From DQ towards DQG, one inequality at a time: HPSi⁻, (5e, 5o)

The model geometry is Cs, with these bond lengths in Å: Si–P 2.14; P–H 1.45. Angle: H–P–Si 100°. H is the Coulomb Hamiltonian of 5 electrons in the 5 natural orbitals of a ²A′ CASSCF/def2-SVP solution, with 13 inner orbitals (10 a′, 3 a″) kept full. This finite model is defined by its integrals in double precision, and its lower bounds say nothing about the continuum.

Orbitals (Cs labels; main atomic weights; outer means beyond the valence shells):
1 (a′): σ(Si–P); P 3p 54%, Si 3p 23%
2 (a′): on Si; Si 3s 68%, Si 3p 30%
3 (a′): Si 3p
4 (a″): π*(Si–P); Si 3p 63%, P 3p 18%, non-valence 19%
5 (a′): partly outer

The determinant Φ with occupations |22100⟩ and unpaired spins up lies at −630.0064 hartree. E is H's lowest doublet eigenvalue, in millihartree (mEh) from there, and −E will be called the correlation energy. Starting from the DQ lower bound, how much does each short violated inequality of type G buy?

Energy bounds are rounded outwards (lower ones down, upper ones up). The gaps and percentages that follow come from the printed numbers.

⟨H⟩ is linear in the one- and two-electron density matrices (the moments), so its minimum under conditions that every state obeys is a lower bound, here certified in interval arithmetic. The minimizing moments are called the optimum. With annihilators a, occupations n = a†a and their total N, ⟨B†B⟩ ≥ 0 for any linear combination B of monomials aa (D), a†a† (Q) or a†a (G). With S_z = S = 1/2, the sum rules are ⟨X(N↑ − 3)⟩ = ⟨X(N↓ − 2)⟩ = ⟨XS₊⟩ = 0 for X = 1 or a†a.

Full CI (40 ²A′ functions) gives a state Ψ with the leading weights |22100⟩ 0.969, |20120⟩ 0.016, |21101⟩ 0.0074, |20102⟩ 0.0045, |12101⟩ 0.0015, |02102⟩ 0.00094 and occupations 1.996, 1.951, 1.000, 0.032, 0.021. Ψ proves E ≤ −22.659 and is numerically exact, so a lower bound's gap to that is its own slack. DQ gives E ≥ −31.34, a gap of 38% of the correlation energy, and DQG gives E ≥ −23.825 (5.1%, in 0.1 s). Each step below finds a few monomials that expose a violation in the last optimum, imposes the condition on all their combinations (a small block of its matrix), and minimizes again. Progress is given as a share of the way from DQ to DQG. Moments are uncertified, and those of the DQ optimum include the occupations 1.975, 1.937, 1.005, 0.049, 0.034.

Step 1. The optimum violates G on orbitals 2 [on Si] and 4 [π*(Si–P)]. Take B₁ = a†₄↑a₂↓ and B₂ = a†₂↑a₄↓.
rounded mean of | Ψ | DQ
B₁†B₁ = n₂↓(1−n₄↑) = n₂↓ − n₂↓n₄↑ | 0.973 | 0.958
B₂†B₂ = (1−n₂↑)n₄↓ = n₄↓ − n₂↑n₄↓ | 0.016 | 0.011
B₁†B₂ = a†₂↓a₄↑a†₂↑a₄↓ = −a†₂↑a†₂↓a₄↓a₄↑ | 0.125 | 0.158
For B = B₁ − 5B₂, the last column gives ⟨B†B⟩ = 0.958 + 25×0.011 − 10×0.158 = −0.347, against 0.123 in Ψ. Then E ≥ −30.09, up by 1.25, and 17% of the way.

Step 2. The optimum violates G on orbitals 2 [on Si] and 4 [π*(Si–P)]. Take B₁ = a†₄↓a₂↓ and B₂ = a†₂↑a₄↑.
rounded mean of | Ψ | after step 1
B₁†B₁ = n₂↓(1−n₄↓) = n₂↓ − n₂↓n₄↓ | 0.973 | 0.964
B₂†B₂ = (1−n₂↑)n₄↑ = n₄↑ − n₂↑n₄↑ | 0.016 | 0.010
B₁†B₂ = a†₂↓a₄↓a†₂↑a₄↑ = a†₂↑a†₂↓a₄↓a₄↑ | −0.125 | −0.143
For B = B₁ + 5B₂, the last column gives ⟨B†B⟩ = 0.964 + 25×0.010 − 10×0.143 = −0.216, against 0.123 in Ψ. Then E ≥ −29.92, up by 0.17, and 19% of the way.

Step 3. The optimum violates G on orbital 2 [on Si]. For B = a†₂↑a₂↓, B†B = (1−n₂↑)n₂↓ = n₂↓ − n₂↑n₂↓ has the mean 0.001 in Ψ, but −0.006 in that optimum. Then E ≥ −29.40, up by 0.52, and 26% of the way.

Step 4. The optimum violates G on orbitals 1 [σ(Si–P)], 2 [on Si] and 3 [Si 3p]. Take B₁ = a†₃↑a₁↓ and B₂ = a†₃↑a₂↓.
rounded mean of | Ψ | after step 3
B₁†B₁ = n₁↓(1−n₃↑) = n₁↓ − n₁↓n₃↑ | 0.0049 | 0.0046
B₂†B₂ = n₂↓(1−n₃↑) = n₂↓ − n₂↓n₃↑ | 0.0010 | 0.0007
B₁†B₂ = (1 − n₃↑)a†₁↓a₂↓ | 0.0022 | 0.0062
In the last column the cross term's size exceeds the Cauchy–Schwarz limit √(0.0046×0.0007) = 0.0018. For B = B₁ − B₂, ⟨B†B⟩ = 0.0046 + 0.0007 − 2×0.0062 = −0.0071, against 0.0015 in Ψ. Then E ≥ −29.29, up by 0.11, and 27% of the way.

Step 5. The optimum violates G on orbital 5 [partly outer]. For B = a†₅↑a₅↓, B†B = (1−n₅↑)n₅↓ = n₅↓ − n₅↑n₅↓ has the mean 0.001 in Ψ, but −0.003 in that optimum. Then E ≥ −29.10, up by 0.19, and 30% of the way.

Step 6. The optimum violates G on orbital 4 [π*(Si–P)]. For B = a†₄↑a₄↓, B†B = (1−n₄↑)n₄↓ = n₄↓ − n₄↑n₄↓ has the rounded mean 0.000 in Ψ, but −0.003 in that optimum. Then E ≥ −29.03, up by 0.07, and 31% of the way.

Step 7. The optimum violates G on orbitals 2 [on Si] and 5 [partly outer]. Take B₁ = a†₅↑a₅↓ and B₂ = a†₂↑a₂↓.
rounded mean of | Ψ | after step 6
B₁†B₁ = (1−n₅↑)n₅↓ = n₅↓ − n₅↑n₅↓ | 0.0015 | 0.0000
B₂†B₂ = (1−n₂↑)n₂↓ = n₂↓ − n₂↑n₂↓ | 0.0014 | 0.0000
B₁†B₂ = a†₅↓a₅↑a†₂↑a₂↓ = a†₂↑a†₅↓a₅↑a₂↓ | 0.0012 | 0.0035
In the last column B₁ has a mean square of about zero, which by Cauchy–Schwarz leaves no room for such a cross term. For B = B₁ − B₂, ⟨B†B⟩ = 0.0000 + 0.0000 − 2×0.0035 = −0.0070, against 0.0005 in Ψ. Then E ≥ −28.52, up by 0.51, and 38% of the way.

Step 8. The optimum violates G on orbitals 1 [σ(Si–P)], 2 [on Si], 3 [Si 3p] and 5 [partly outer]. Take B₁ = a†₅↑a₁↓, B₂ = a†₂↑a₅↓ and B₃ = a†₃↑a₃↓.
rounded mean of | Ψ | after step 7
B₁†B₁ = n₁↓(1−n₅↑) = n₁↓ − n₁↓n₅↑ | 0.9864 | 0.9788
B₂†B₂ = (1−n₂↑)n₅↓ = n₅↓ − n₂↑n₅↓ | 0.0047 | 0.0072
B₃†B₃ = (1−n₃↑)n₃↓ = n₃↓ − n₃↑n₃↓ | 0.0060 | 0.0064
B₁†B₂ = a†₁↓a₅↑a†₂↑a₅↓ = a†₁↓a†₂↑a₅↓a₅↑ | 0.0132 | 0.0308
B₁†B₃ = a†₁↓a₅↑a†₃↑a₃↓ = −a†₁↓a†₃↑a₅↑a₃↓ | 0.0316 | 0.0611
B₂†B₃ = a†₅↓a₂↑a†₃↑a₃↓ = −a†₃↑a†₅↓a₃↓a₂↑ | −0.0043 | −0.0080
For B = B₁ − 6B₂ − 7B₃, the last column gives ⟨B†B⟩ = 0.9788 + 36×0.0072 + 49×0.0064 − 12×0.0308 − 14×0.0611 − 84×0.0080 = −0.3454, against 0.4876 in Ψ. Then E ≥ −28.24, up by 0.28, and 41% of the way.

Step 9. The optimum violates G on orbitals 1 [σ(Si–P)], 2 [on Si], 3 [Si 3p] and 5 [partly outer]. Take B₁ = a†₃↓a₁↓, B₂ = a†₃↓a₂↓ and B₃ = a†₃↑a₅↑.
rounded mean of | Ψ | after step 8
B₁†B₁ = n₁↓(1−n₃↓) = n₁↓ − n₁↓n₃↓ | 0.993 | 0.980
B₂†B₂ = n₂↓(1−n₃↓) = n₂↓ − n₂↓n₃↓ | 0.972 | 0.963
B₃†B₃ = (1−n₃↑)n₅↑ = n₅↑ − n₃↑n₅↑ | 0.006 | 0.007
B₁†B₂ = (1 − n₃↓)a†₁↓a₂↓ | −0.001 | 0.000
B₁†B₃ = a†₁↓a₃↓a†₃↑a₅↑ = a†₁↓a†₃↑a₅↑a₃↓ | −0.032 | −0.057
B₂†B₃ = a†₂↓a₃↓a†₃↑a₅↑ = a†₂↓a†₃↑a₅↑a₃↓ | 0.069 | 0.090
For B = B₁ − B₂ + 10B₃, the last column gives ⟨B†B⟩ = 0.980 + 0.963 + 100×0.007 − 2×0.000 − 20×0.057 − 20×0.090 = −0.297, against 0.547 in Ψ. Then E ≥ −28.12, up by 0.12, and 43% of the way.

Step 10. The optimum violates G on orbitals 1 [σ(Si–P)], 2 [on Si], 3 [Si 3p] and 5 [partly outer]. Take B₁ = a†₅↑a₂↓, B₂ = a†₃↑a₃↓ and B₃ = a†₁↑a₅↓.
rounded mean of | Ψ | after step 9
B₁†B₁ = n₂↓(1−n₅↑) = n₂↓ − n₂↓n₅↑ | 0.9693 | 0.9649
B₂†B₂ = (1−n₃↑)n₃↓ = n₃↓ − n₃↑n₃↓ | 0.0060 | 0.0075
B₃†B₃ = (1−n₁↑)n₅↓ = n₅↓ − n₁↑n₅↓ | 0.0012 | 0.0017
B₁†B₂ = a†₂↓a₅↑a†₃↑a₃↓ = −a†₂↓a†₃↑a₅↑a₃↓ | −0.0691 | −0.0888
B₁†B₃ = a†₂↓a₅↑a†₁↑a₅↓ = −a†₁↑a†₂↓a₅↓a₅↑ | 0.0144 | 0.0320
B₂†B₃ = a†₃↓a₃↑a†₁↑a₅↓ = −a†₁↑a†₃↓a₅↓a₃↑ | 0.0000 | 0.0014
For B = B₁ + 6B₂ − 5B₃, the last column gives ⟨B†B⟩ = 0.9649 + 36×0.0075 + 25×0.0017 − 12×0.0888 − 10×0.0320 − 60×0.0014 = −0.1922, against 0.2421 in Ψ. Then E ≥ −27.98, up by 0.14, and 45% of the way.

Some later steps, taken in the same way:
step | type | the block's lowest eigenvalue | E ≥ | of the way | gap over −E
15 | G | −0.0020 | −27.24 | 55% | 20%
20 | G | −0.0020 | −26.59 | 63% | 17%
30 | G | −0.00076 | −26.27 | 67% | 16%
40 | G | −0.0016 | −25.94 | 72% | 14%

At step 10, withdrawing the block of step 1, 2, 3, 4, 5, 6, 7, 8, 9 or 10 would cost 0.03, under 0.01, under 0.01, under 0.01, under 0.01, under 0.01, 0.69, 0.29, 0.12 or 0.14 mEh. After step 40, the whole matrix still has an eigenvalue of −0.015 in G.